The mixture A₃B in a three-dimensional trap, with Gaussian forces

Three bosons A of mass 3 and one particle B of mass 2 move in ℝ³, each with p²/2m + ½mx² (ħ = ω = 1). A pair at distance r has V = −4 exp(−r²) for AA and V = 8 exp(−r²) for AB. E is the ground-state energy.

Bounds, including those on the pairs' levels, are rounded outwards (lower ones down, upper ones up). The gap and percentages come from the printed numbers.

The total mass is 9 + 2 = 11. Post's identity makes H − 3/2 a sum of pair terms ½wp² + ½kr² + V, with k = mm′/11 and w = (m + m′)²/(11mm′). Bazley's projection certifies their levels.
pair | number | k | w | √(wk) | first order | level ≥
AA | 3 | 9/11 | 4/11 | 0.54545 | 0.8182 − 1.8590 | −1.6261
AB | 3 | 6/11 | 25/66 | 0.4545 | 0.6818 + 3.2228 | 1.7587
So E ≥ 1.5 − 3 × 1.6261 + 3 × 1.7587 = 1.8978.

The internal kinetic energy of A₃ can be reshared, since any normalized mix of pᵢ − P/N, pⱼ − P′/N′ and two species' relative momentum is conjugate to r, with P and P′ their total momenta. A share s from N bosons of total mass M gives like pairs w = 4s/M, and n unlike pairs √w = Σ√(s(N − 1)²/Mn) + √((M + M′)²/11MM′n). A gives 0.977 (was 9/11) to AA and 0.023 (was 2/11) to AB (0.26 s to optimize).
pair | w, rounded down | √(wk) | first order | level ≥
AA | 0.977 × 4/9 ≥ 0.43422 | 0.59605 | 0.8941 − 1.7602 | −1.4374
AB | [√(0.023 × 4/27) + √(11/54)]² ≥ 0.25980 | 0.37644 | 0.5647 + 3.6409 | 1.6649
Now E ≥ 1.5 − 3 × 1.4374 + 3 × 1.6649 = 2.1825.

From above take exp(−½Σar²), with a = 2.19 for AA and 0.117 for AB. A pair has ⟨r²⟩ = (3/2)R and ⟨exp(−r²)⟩ = (1 + R)^(−3/2), where R is its resistance in a network of conductances a. Modes within A have stiffness 3 × 2.19 + 1 × 0.117 = 6.687. Energies are rounded up.
pair | R | (3/4)a(1/m + 1/m′) | (3/4)kR | ⟨V⟩ | all such pairs
AA | 2/6.687 ≈ 0.2991 | 1.0950 | 0.1836 | −2.7014 | −4.2684
AB | (2/3)/6.687 + 1/0.3510 ≈ 2.9487 | 0.0732 | 1.2063 | 1.0196 | 6.8973
With the centre of mass, E ≤ 4.1289.

So 2.1825 ≤ E ≤ 4.1289. The gap 1.9464 is 17% of the trial state's Σ|⟨V⟩| = 11.2, and resharing closed 13% of Post's. Gaussians of the unrounded widths overshoot the reshared levels by totals of 0.0254 for AA and 1.8812 for AB, leaving 0.0398 for the trial state's extra kinetic energy and rounding. Attraction wins, as E is below the free 6. Without the trap this state has internal energy −1.540 or less, so some of the atoms bind by themselves.

Changing only AB gives:
V for AB | A's share to AB | Post | reshared | upper
−8 exp(−r²) | 0.38 | −17.170 | −16.918 | −16.875
4 exp(−r²) | 0.018 | 1.134 | 1.454 | 2.294
16 exp(−r²) | 0.028 | 2.635 | 2.891 | 6.604